Diffusion coefficient of an exclusion process with longer or concerted jumps

Each site of an infinite chain is empty (0) or holds a particle (1). Strings of adjacent sites change at these rates:
0100 ⇌ 0010: 1 both ways
0101 ⇌ 0011: 4 both ways
1100 ⇌ 1010: 4 both ways
1101 ⇌ 1011: 1 both ways
1100 ⇌ 0011: 2 both ways
1110 ⇌ 0111: 1/2 both ways
In equilibrium the sites are independent, and 0, 1 have probabilities 1/2, 1/2. Particles are conserved, so there is no gap: if nothing else is conserved, hydrodynamics predicts that a wave of small wave number k relaxes at the rate Dk². Bound the Green–Kubo coefficient D.

Bounds are rounded outwards (lower ones down, upper ones up). Percentages come from the printed bounds, and the one after “at least” is rounded down.

The density is 1/2, and the particle number's variance per site is χ = 1/4. By the Varadhan–Spohn formula, Dχ is the infimum of ΣPc(d + δG)². The sum is over the forward moves, of probability P, rate c and particle displacement d, and δG is the change in any weighted count G of local patterns. G = 0 gives Dχ ≤ (1/16) + (1/16)(4) + (1/16)(4) + (1/16) + (1/16)(2)(16) + (1/16)(1/2)(9) = 93/32, so D ≤ 93/8.

Upper bounds. Let N count a pattern, with * for any site. Scaling one count optimally removes b²/A, where b = ΣPc·d·δG and A = ΣPc·δG². For G = N(1*11) − N(11*1), the flux Pc splits by (d, δG) as (1, −1): 9/32, (1, 0): 33/128, (1, 1): 5/64, (1, 2): 1/128, (3, −2): 1/2048, (3, −1): 3/512, (3, 0): 19/1024, (3, 1): 3/512, (3, 2): 1/2048, (4, −2): 1/128, (4, −1): 3/64, (4, 0): 9/128. The distinct gains from a pattern of up to 4 sites that contains no 0, alone or less its mirror image:
G | b | A | D ≤
N(1*11) | −7/32 | 99/256 | 11.14
N(1*11) − N(11*1) | −7/16 | 31/64 | 10.05

Lower bounds. Take other reversible rates a, of either sign, on the same moves, such that forward minus backward rates in a window equal h(window less its last site) − h(window less its first). Then ΣPa·δG = 0 for every G, and Cauchy–Schwarz gives Dχ ≥ (ΣPad)²/Σ(Pa²/c).
With each rule padded to 4 sites, take a = 3 for 0100→0010, −1 for 0101→0011, −1 for 1100→1010, 3 for 1101→1011, 8 for 1100→0011, 2 for 1110→0111. Then h = 3[*1*] + 4[*11] + 4[1*1] + 4[11*] − 6[111], where brackets test a pattern. So Dχ ≥ (21/8)²/(117/32), and D ≥ 98/13.
With each rule padded to 6 sites, take a = 1 for 001000→000100, 5 for 001001→000101, 5 for 101000→100100, 9 for 101001→100101, 1 for 001010→000110, −3 for 001011→000111, 5 for 101010→100110, 1 for 101011→100111, 1 for 011000→010100, 5 for 011001→010101, −3 for 111000→110100, 1 for 111001→110101, 9 for 011010→010110, 5 for 011011→010111, 5 for 111010→110110, 1 for 111011→110111, 16 for 011000→000110, 16 for 011001→000111, 16 for 111000→100110, 16 for 111001→100111, 4 for 011100→001110, 4 for 011101→001111, 4 for 111100→101110, 4 for 111101→101111. Then h = [**1**] + 4[**1*1] + 16[**11*] − 8[**111] − 4[*1**1] + 4[*1*1*] + 8[*1*11] + 16[*11**] − 20[*111*] − 4[1**1*] + 4[1*1**] + 8[11*1*] − 8[111**]. So Dχ ≥ (11/2)²/(461/32), and D ≥ 8.399.

Optimizing over all patterns, or all such rates, within a window:
sites | independent choices of a | D ≥ | D ≤ | seconds
2 | – | – | 11.63 | <0.01
3 | – | – | 11.63 | <0.01
4 | 4 | 7.541 | 10.05 | 0.01
5 | – | – | 10.04 | 0.03
6 | 8 | 8.409 | 9.976 | 0.2
7 | – | – | 9.963 | 0.5
8 | 24 | 9.696 | 9.957 | 2
10 | 86 | 9.882 | – | 1

So 9.882 ≤ D ≤ 9.957, a width of 0.75% of the upper bound. The uncorrelated estimate G = 0 is too high by at least 16%. With the same rates at other densities (a on 8 sites, G on 7):
density | bound from G = 0 | D ≥ | D ≤
1/10 | 4.465 | 4.202 | 4.225
1/4 | 8.407 | 7.303 | 7.425
3/4 | 10.66 | 9.551 | 9.714
9/10 | 8.065 | 7.805 | 7.840